Lower bounds from spin-reflection positivity for a seven-site cluster with nine bonds in the attractive Hubbard model

The seven sites have one orbital each, and the nine bonds are 1–2–3–4–5–6, 1–4, 1–5, 3–5 and 4–7. The Hamiltonian is H = −t Σ hᵢⱼ + U Σ nᵢ↑nᵢ↓, where hᵢⱼ = Σσ (c†ᵢσ cⱼσ + h.c.) hops along a bond. Here t = −1 and U = −1, so energies are in units of |t|.

E(N) is the lowest energy of this finite lattice model with N electrons. We certify E(8) and its even neighbours.

Bounds are rounded outwards (lower ones down, upper ones up), unless marked ≈. Differences and percentages come from the printed numbers.

Every multiplet of 8 electrons has a state with four of each spin. Its amplitudes form a 35×35 matrix W, indexed by the up and down occupations a and b. H acts as L(W) = TW + WT + D∘W, where T is the one-body operator for four spinless fermions, ∘ multiplies entries and D(a, b) = −a·b. So D is minus a Gram matrix.

Replacing a Hermitian W by |W| can't raise that term and changes no other, so some lowest state has W₀ ⪰ 0 (Lieb). If W ≻ 0 and L(W) ⪰ eW, then E(8) tr(W₀W) = tr(W₀L(W)) ≥ e tr(W₀W). This matrix form of Barta's bound needs only 35×35 factorizations for 1,225 amplitudes. The one-electron levels are −2.283, −1.618, −0.424, 0, 0.618, 0.683 and 3.024. W = 1 has L(W) = 2T − 4, so the lowest four give e ≈ 2×(−4.325) − 4 = −12.650. The best determinant found gives −11.06170 and a converged Lanczos vector −11.19018. Errors below are measured from the latter, as shares of the correlation energy between the two, 0.12848.

The matrix exp(−βT) is a number-projected BCS state, and multiplying its entries by exp(−gD), a Gutzwiller factor, keeps it positive. With tr W² = 1 and δ = 10⁻⁷ added to the diagonal, the largest e and the Rayleigh quotient bracket E(8) (a dash is below −100):

β | g = 0 | g = 0.05 | g = 0.1 | g = 0.2 | g = 0.3
0.3 | [−11.83, −8.7] | [−11.86, −8.5] | [−11.88, −8.4] | [−11.93, −8.1] | [−11.98, −7.8]
0.5 | [−11.59, −9.9] | [−11.61, −9.8] | [−11.64, −9.7] | [−11.69, −9.5] | [−11.75, −9.2]
0.7 | [−12.8, −10.44] | [−11.48, −10.39] | [−11.49, −10.32] | [−11.54, −10.1] | [−11.60, −9.9]
1.5 | [–, −10.92] | [−25, −10.94] | [−13.1, −10.95] | [−11.31, −10.91] | [−11.37, −10.82]
3 | [–, −11.05] | [−41, −11.099] | [−20.6, −11.129] | [−13.6, −11.142] | [−11.76, −11.093]
10 | [–, −11.04] | [−62, −11.098] | [−40, −11.133] | [−25, −11.158] | [−19.7, −11.124]

The best lower bound here, at β = 1.5 and g = 0.2, errs by 93%, and the best upper bound, at β = 10 and g = 0.2, by 25%. The latter state's own lower bound is worse than that of W = 1. Lanczos vectors grown from W = 1 needn't be positive, so δ is tuned for their lower bounds.

steps | least eigenvalue of W | δ | E(8) ≥ | error | E(8) ≤ | error
4 | −0.03 | 0.1 | −11.57 | 296% | −10.464 | 565%
8 | −0.01 | 0.1 | −11.43 | 187% | −11.134 | 44%
12 | −2×10⁻⁴ | 0.1 | −11.33 | 109% | −11.18964 | 0.42%
16 | −2×10⁻⁵ | 0.003 | −11.232 | 33% | −11.19017 | 0.0078%

After 47 Lanczos steps, W's eigenvalues begin 0.979, 0.135, 0.121, 0.063 and 0.054. With δ = 10⁻⁷ it proves −11.19020 ≤ E(8) ≤ −11.19018, in 0.01 s. Other sectors go the same way.

N | size of W | free electrons | E(N) ≥ | E(N) ≤ | E(N) − E(N − 2)
2 | 7 | −4.566 | −4.8052 | −4.8051 | –
4 | 21 | −7.802 | −8.5812 | −8.5811 | [−3.7761, −3.7759]
6 | 35 | −8.650 | −10.1599 | −10.1598 | [−1.5788, −1.5786]
8 | 35 | −8.650 | −11.1902 | −11.1901 | [−1.0304, −1.0302]
10 | 21 | −7.414 | −11.2608 | −11.2607 | [−0.0707, −0.0705]
12 | 7 | −6.048 | −11.2735 | −11.2734 | [−0.0128, −0.0126]

So at N = 8 the next pair costs 0.9595 to 0.9599 more than the last, against 1.236 for free electrons.